Pairing of 4 active electrons in Hückel levels of a truncated icosahedron: quasi-spin bounds

Above a frozen core, the model keeps six levels (g_u, g_g+h_g, h_u, t_1u, t_1g, h_g) at ε = 0, 0.56, 0.94, 1.7, 1.94, 2.86 (in model units), with room for Ω = 4, 9, 5, 3, 3, 5 time-reversed pairs. All 4 electrons are paired (seniority 0). With p_j pairs in level j, and S₊ = Σ S_j₊ creating a pair in any state,
H = 1.12 p₂ + 1.88 p₃ + 3.4 p₄ + 3.88 p₅ + 5.72 p₆ − G S₊S₋, G = 0.05.
Bound the lowest energy E in this sector.

Bounds are rounded outwards (lower ones down, upper ones up), and the terms that go into them to the safe side. Gaps come from the printed numbers, unless stated otherwise.

The levels are quasi-spins 2, 9/2, 5/2, 3/2, 3/2, 5/2, with S_j₊S_j₋ = p_j(Ω_j − p_j + 1). The Fermi sea p = (2, 0, 0, 0, 0, 0) gives E ≤ 0 − 0.05·(2·3) = −0.3. The total quasi-spin is ≤ 29/2, so its Casimir gives S₊S₋ ≤ 2·28 = 56 and E ≥ 0 − 0.05·56 = −2.8. The state φ that attains 56 fills each level to 2/29, and has energy (2/29)·69.92 − 2.8 ≤ 2.023.

Two-level pieces. Write H as a sum of five pieces, each with one step of the spectrum and a share of G, so that E is at least the sum of their minima. With q pairs above level k, a piece is tridiagonal in q, for two quasi-spins that Perron–Frobenius makes maximal.
k | piece | quasi-spins | q | lowest ≥
1 | 1.12 q − 0.035 S₊S₋ | 2, 25/2 | 0 to 2 | −0.5872
2 | 0.76 q − 0.011 S₊S₋ | 13/2, 8 | 0 to 2 | −0.3271
3 | 1.52 q − 0.003 S₊S₋ | 9, 11/2 | 0 to 2 | −0.1042
4 | 0.48 q − 0.0005 S₊S₋ | 21/2, 4 | 0 to 2 | −0.0202
5 | 1.84 q − 0.0005 S₊S₋ | 12, 5/2 | 0 to 2 | −0.0231
Piece 1 has diagonal (−0.21, 0.105, 0.56) and off-diagonal −0.035·(√150, √192). Shifted by 0.5872, its pivots are 0.377, 0.205, 0.00021 > 0.
Piece 2 has diagonal (−0.264, 0.441, 1.19) and off-diagonal −0.011·(√384, √390). Shifted by 0.3271, its pivots are 0.0631, 0.0317, 0.031 > 0.
Piece 3 has diagonal (−0.102, 1.433, 2.98) and off-diagonal −0.003·(√374, √360). Shifted by 0.1042, its pivots are 0.00220, 0.00720, 2.6 > 0.
Summing all five, E ≥ −1.062.

Cooper pairs as bosons. Since p_j ≥ S_j₊S_j₋/Ω_j, Cauchy–Schwarz shows that each pair has at least the energy z, for any z < 0 with G Σ Ω_j/(2ε_j − z) ≤ 1. At z = −0.4144 that sum is 0.05·(4/0.4144 + 9/1.5344 + 5/2.2944 + 3/3.8144 + 3/4.2944 + 5/6.1344) < 1, so E ≥ 2·(−0.4144) ≥ −0.829.

Barta. No off-diagonal element of H is positive, so E is at least the least local energy Hψ/ψ of any ψ > 0. With the amplitude Π x_j^p_j on each placement of the 2 pairs, Hψ/ψ = Σ 2ε_j p_j − G[2 + (Σ p_j/x_j)(Σ (Ω_j − p_j) x_j)]. For x = 1, 0.27, 0.1806, 0.1086, 0.09648, 0.06754, the five lowest of the 21 fillings p and the highest are
(0, 0, 0, 2, 0, 0): 6.8 − 0.05·(2 + 18.41621·8.06874) ≥ −0.7298
(0, 2, 0, 0, 0, 0): 2.24 − 0.05·(2 + 7.40741·7.74594) ≥ −0.7289
(2, 0, 0, 0, 0, 0): 0 − 0.05·(2 + 2·6.28594) ≥ −0.7286
(0, 0, 0, 1, 1, 0): 7.28 − 0.05·(2 + 19.57295·8.08086) ≥ −0.7284
(0, 0, 0, 0, 2, 0): 7.76 − 0.05·(2 + 20.72969·8.09298) ≥ −0.7283
(1, 0, 0, 0, 0, 1): 5.72 − 0.05·(2 + 15.80605·7.2184) ≥ −0.0848
So E ≥ −0.7298.

Cauchy–Schwarz. With weights w = 0.4293, 0.3326, 0.1183, 0.0413, 0.0365, 0.042 of sum 1, S₊S₋ ≤ Σ S_j₊S_j₋/w_j, so H ≥ Σ f_j(p_j) with convex f_j:
f₁ = −(0.05/0.4293) p(5 − p), increments −0.466, −0.233, 0, 0.233
f₂ = 1.12 p − (0.05/0.3326) p(10 − p), increments −0.233, 0.068, 0.368, 0.669, …, 2.172
f₃ = 1.88 p − (0.05/0.1183) p(6 − p), increments −0.233, 0.612, 1.457, 2.303, 3.148
f₄ = 3.4 p − (0.05/0.0413) p(4 − p), increments −0.232, 2.189, 4.611
f₅ = 3.88 p − (0.05/0.0365) p(4 − p), increments −0.230, 2.510, 5.250
f₆ = 5.72 p − (0.05/0.042) p(6 − p), increments −0.232, 2.149, 4.530, 6.910, 9.291
The 2 smallest increments end at −0.233 (next: −0.233) and give p = (1, 0, 1, 0, 0, 0), so E ≥ −0.4659 + 0 − 0.2333 + 0 + 0 + 0 ≥ −0.6992.

The projected BCS state (S₁₊ + 0.25 S₂₊ + 0.16 S₃₊ + 0.095 S₄₊ + 0.084 S₅₊ + 0.058 S₆₊)²|0⟩/2! has a squared norm of about 9.29, the t² coefficient of (1 + t)⁴ (1 + 0.0625 t)⁹ (1 + 0.0256 t)⁵ (1 + 0.009025 t)³ (1 + 0.007056 t)³ (1 + 0.003364 t)⁵. It has ⟨p⟩ ≈ 1.62, 0.284, 0.0652, 0.0138, 0.0108, 0.00861 and, from unrounded values, Σ 2ε_j⟨p_j⟩ ≤ 0.57912 and ⟨S₊S₋⟩ ≥ 25.13606, so E ≤ 0.57912 − 0.05·25.13606 ≤ −0.6776. Barta's least and greatest local energies Hψ/ψ for a converged ψ > 0 (21 components, 20 ms) give −0.6788 ≤ E ≤ −0.6787, with ⟨p⟩ ≈ 1.62, 0.282, 0.0670, 0.0140, 0.0109, 0.00877. That upper bound is a gain of 0.3787 on the sea, of which this projected state misses 0.29%.

The column G = 0.05 gives the gap from each lower bound above to −0.6787, as a share of that gain. The other two use their own gains, and retuned, unrounded bounds.
method | G = 0.0125 | G = 0.05 | G = 0.2 | time
Casimir | 4215% | 560% | 62% | <1 ms
two-level pieces | 93% | 101% | 8.5% | 0.2 s
bosons | 203% | 40% | 6.9% | 0.2 s
Barta | 30% | 13% | 0.44% | 60 ms
Cauchy–Schwarz | 0.063% | 5.4% | 6.9% | 80 ms